The 5fσ level of ClH¹⁷⁺ at R = 0.4 bohr

An electron in ℝ³ has H = −½Δ − 17/r_A − 1/r_B in atomic units, with A and B fixed 0.4 apart. In ξ = (r_A+r_B)/0.4 and η = (r_B−r_A)/0.4, 5fσ has axial angular momentum m = 0, one node in ξ and 3 nodes in η. We enclose the 5fσ eigenvalue E.

Bounds are rounded outwards (lower ones down, upper ones up). Gaps and percentages come from the printed numbers, unless stated otherwise.

At R = 0 the level is the 5f state of charge 18, at −162/25. 2sσ, 3pσ, 4dσ and 5fσ never cross, so at large R they end at −289/8 (n = 2 on A), −289/18 (n = 3 on A), −289/32 (n = 4 on A) and −289/50 (n = 5 on A), 5fσ with parabolic numbers n₁ = 1, n₂ = 3. The united-atom series −162/25 − (1224/4375)R² estimates −6.5248, without proof.

With E = −(25/2)p², 2r_Ar_B(H−E) splits into
X = −∂(ξ²−1)∂ + p²(ξ²−1) − 7.2ξ on ξ > 1 and Y = −∂(1−η²)∂ + p²(1−η²) − 6.4η on |η| < 1.
Let α be X's second eigenvalue, and β Y's fourth. Both grow with p, and they cancel at the p of 5fσ. So any p and λ with α ≥ λ ≥ −β prove E ≥ −(25/2)p², and the reverse inequalities prove the reverse.

For a lower bound take p = 0.725 and λ = −12.7, and put ν = 7.2/2p = 144/29 and x = 1.45(ξ−1). Expand in Laguerre functions, f = e^(−x/2) Σ cₖLₖ(x). X is the diagonal 2.9(k+1/2) − ν(ν−1) − 7.2, plus D†D with D = x d/dx + x/2 − 115/29. D†D is a sum of squares that link neighbouring k. Dropping the squares that reach k ≥ 5 can only lower X + 12.7. It leaves a diagonal tail ≥ 1.75 and this form, exact in the proof and rounded here:
−12.74c₀² − 9.841c₁² − 6.941c₂² − 4.041c₃² − 1.141c₄² + (3.966c₀ + c₁)² + (2.966c₁ + 2c₂)² + (1.966c₂ + 3c₃)² + (0.9655c₃ + 4c₄)².
Gaussian elimination, here and below on the exact form, gives the pivots 2.98 (c₀), −5.32 (c₁), 7.54 (c₂), 1.28 (c₃), 3.21 (c₄). Each negative one counts an eigenvalue under λ, and with one negative pivot, α ≥ −12.7.

On series Σ (2l+1)uₗPₗ(η) of Legendre polynomials, Y − 12.7 has the form Σ [(2l+1)(l²+l−19.1)uₗ² + 6.4(l+1)(uₗ−uₗ₊₁)² + 0.525625(l+1)(l+2)(uₗ−uₗ₊₂)²/(2l+3)]. Dropping the squares that reach l ≥ 7 leaves a tail ≥ 36.9 and this symmetric 7×7 band matrix:
l | diagonal | to l+1 | to l+2 | pivot
0 | −12.35 | −6.4 | −0.3504 | −12.3
1 | −31.47 | −12.8 | −0.6308 | −28.2
2 | −32.25 | −19.2 | −0.9011 | −26.6
3 | −3.101 | −25.6 | −1.168 | 10.4
4 | 68.03 | −32 | −1.434 | 8.02
5 | 191.5 | −38.4 | – | 40.3
6 | 337.5 | – | – | 288
With 3 negative pivots, β ≥ 12.7 and E ≥ −(25/2)(0.725)² ≥ −6.571.

For an upper bound keep every square, but set the coefficients with k ≥ 5 or l ≥ 7 to zero, which can only raise α and β. At p = 0.72, λ = −12.8 and ν = 5, X + 12.8 gives
−12.96c₀² − 10.08c₁² − 7.2c₂² − 4.32c₃² − 1.44c₄² + (4c₀ + c₁)² + (3c₁ + 2c₂)² + (2c₂ + 3c₃)² + (c₃ + 4c₄)²,
with pivots 3.04 (c₀), −5.34 (c₁), 7.54 (c₂), 0.904 (c₃), −3.14 (c₄), so α < −12.8. Y − 12.8 gives Σ [(2l+1)(l²+l−19.2)uₗ² + 6.4(l+1)(uₗ−uₗ₊₁)² + 0.5184(l+1)(l+2)(uₗ−uₗ₊₂)²/(2l+3)]:
l | diagonal | to l+1 | to l+2 | pivot
0 | −12.45 | −6.4 | −0.3456 | −12.5
1 | −31.78 | −12.8 | −0.6221 | −28.5
2 | −32.77 | −19.2 | −0.8887 | −27.2
3 | −3.826 | −25.6 | −1.152 | 9.37
4 | 67.10 | −32 | −1.414 | 0.545
5 | 192.0 | −38.4 | – | −2065
6 | 382.9 | – | – | 387
With 4 negative pivots, β < 12.8 and E < −6.480.

Keeping N Laguerre and L Legendre terms, and tuning p, gives these bounds on E. The spreads are the distances between the two bounds on α, and on β, at the true p.
N | L | α spread | β spread | lower | upper | gap/(−E) | time
0 | 0 | – | – | −18.7 | none | – | 6 ms
3 | 5 | 6 | 0.7 | −7.88 | −4.88 | 46% | 8 ms
4 | 5 | 2 | 0.7 | −6.99 | −6.37 | 9.5% | 9 ms
5 | 7 | 7×10⁻⁶ | 0.001 | −6.53272 | −6.53222 | 0.0077% | 7 ms
5 | 9 | 7×10⁻⁶ | 2×10⁻⁷ | −6.5322426 | −6.5322395 | 4.7×10⁻⁵% | 10 ms
6 | 9 | 3×10⁻⁷ | 2×10⁻⁷ | −6.53224242 | −6.53224225 | 2.6×10⁻⁶% | 8 ms
The first row, with no squares, solves 6p + 3.6/p − 12.96/p² = 1.6. With long cuts but one whole group of squares omitted, the bound is −12.5 without 6.4(1−η) (91% too low), −10.8 without D†D (65% too low) and −6.64 without p²(1−η²) (1.6% too low). The estimate −6.5248 was 0.11% too high.

Uncertified, the eigenfunctions of X and Y for 5fσ have ⟨ξ⟩ = 4.702, ⟨ξ²⟩ = 31.70, ⟨η⟩ = −0.153 and ⟨η²⟩ = 0.533. So ⟨1/r_A⟩ = 5(4.702 − 0.153)/(31.70 − 0.533) = 0.730, ⟨1/r_B⟩ = 5(4.702 + 0.153)/(31.70 − 0.533) = 0.779. Their unrounded values give ⟨−½Δ⟩ = 6.65 and, by the virial theorem, dE/dR = −0.30.

Changing B's charge at R = 0.4, cuts that reach a gap of 0.01% before rounding give:
Z_B | p | N | L | E
0 | 0.68 | 5 | 7 | [−5.7805, −5.7799]
0.25 | 0.69 | 5 | 7 | [−5.9636, −5.9631]
0.5 | 0.70 | 5 | 7 | [−6.1500, −6.1494]
0.75 | 0.71 | 5 | 7 | [−6.3397, −6.3391]
1 | 0.72 | 5 | 7 | [−6.5328, −6.5322]
1.25 | 0.73 | 5 | 7 | [−6.7292, −6.7286]
1.5 | 0.74 | 5 | 7 | [−6.9289, −6.9283]